How densely can bosons fill a Landau level with some angular momenta forbidden?

Spinless bosons occupy one Landau level of the infinite plane, with magnetic length 1, and m is a pair's relative angular momentum. We bound the greatest filling ν, in particles per flux quantum, at which (a) no pair has m = 0; (b) no pair has m = 0, 2 or 6; (c) no pair has m = 0, 2, 4 or 8.

Ceilings on ν are rounded up, and ratios come from the printed numbers.

The guiding centres Rⱼ have a structure factor s = ⟨|Σⱼ exp(ik·Rⱼ)|²⟩/N ≥ 0, averaged over angles and without the mean density's peak. Write x = k² and [f] = ∫s f exp(−x/2) dx. A particle has on average aₘ = 2ν − 2(−1)ᵐ + [Lₘ] ≥ 0 partners of relative angular momentum m, with Laguerre's Lₘ(x). The statistics make aₘ = 0 for odd m. A nonnegative function has a nonnegative moment, and adding amplitudes until only ν is left caps ν. Interval arithmetic proves each inequality for all x ≥ 0.

(a) a₀ = 0. Laughlin's Π(zᵢ − zⱼ)² reaches ν = 1/2.
W = 0.86L₀ + 0.15L₁ − 0.02L₃ = 0.99 − 0.09x − 0.06x²/2 + 0.02x³/6 ≥ 0

x | 0.5 | 1 | 2 | 4 | 7.4 | 10 | 15
W | 0.938 | 0.873 | 0.717 | 0.363 | 0.032 | 0.423 | 4.140

So 0 ≤ [W] = 1.46 − 1.98ν, and ν ≤ 0.7374.

(b) a₀ = a₂ = a₆ = 0. Laughlin's Π(zᵢ − zⱼ)⁸ reaches ν = 1/8.
W = 0.554L₀ + 0.256L₁ + 0.152L₂ + 0.043L₃ − 0.006L₅ = 0.999 − 0.659x + 0.221x²/2 + 0.017x³/6 − 0.03x⁴/24 + 0.006x⁵/120 ≥ 0

x | 0.5 | 1 | 2 | 3.2 | 7 | 10 | 14.2
W | 0.697 | 0.452 | 0.127 | 0.0003 | 0.611 | 0.792 | 0.079

So 0 ≤ [W] = 0.826 − 1.998ν, and ν ≤ 0.4135.

(c) a₀ = a₂ = a₄ = a₈ = 0. Laughlin's Π(zᵢ − zⱼ)¹⁰ reaches ν = 1/10.
W = 0.416L₀ + 0.239L₁ + 0.171L₂ + 0.098L₃ + 0.059L₄ + 0.019L₅ − 0.003L₇ = 0.999 − 1.185x + 0.946x²/2 − 0.419x³/6 + 0.049x⁴/24 + 0.044x⁵/120 − 0.021x⁶/720 + 0.003x⁷/5040 ≥ 0

x | 0.5 | 1 | 2.2 | 4 | 7.9 | 10 | 15 | 21.3
W | 0.516 | 0.220 | 0.001 | 0.146 | 0.015 | 0.485 | 5.234 | 3.584

So 0 ≤ [W] = 0.586 − 1.998ν, and ν ≤ 0.2933.

Optimized ceilings on ν follow, first from the pair constraints up to a given m, and last with one group of them left out.

Constraints | (a) | (b) | (c) | Time
m ≤ 1 | 1.0001 | – | – | <0.01 s
m ≤ 3 | 0.7288 | – | – | 0.01 s
m ≤ 5 | 0.6961 | – | – | 0.02 s
m ≤ 6 | – | 0.4125 | – | 0.02 s
m ≤ 7 | 0.6948 | 0.4016 | – | 0.02 s
m ≤ 8 | – | – | 0.2902 | 0.02 s
m ≤ 11 | 0.6918 | 0.3986 | 0.2813 | 0.06 s
m ≤ 15 | 0.6894 | 0.3985 | 0.2777 | 0.05 s
m ≤ 19 | 0.6893 | 0.3984 | 0.2776 | 0.07 s
m ≤ 19 without the statistics' zeros | 1.0001 | 1.0001 | 1.0001 | –
m ≤ 19 without aₘ ≥ 0 | 0.7248 | 0.4008 | 0.2841 | –

So the greatest filling lies (a) between 1/2 and 0.6893, a ratio of 1.38; (b) between 1/8 and 0.3984, a ratio of 3.19; (c) between 1/10 and 0.2776, a ratio of 2.78. With pair constraints alone, the relaxations' optima begin with these uncertified amplitudes, where 0 means under 0.0005:

m | 0 | 2 | 4 | 6 | 8 | 10
(a) aₘ | 0 | 5.45 | 0 | 2.04 | 8.06 | 0
(b) aₘ | 0 | 0 | 5.89 | 0 | 0 | 0
(c) aₘ | 0 | 0 | 0 | 5.94 | 0 | 0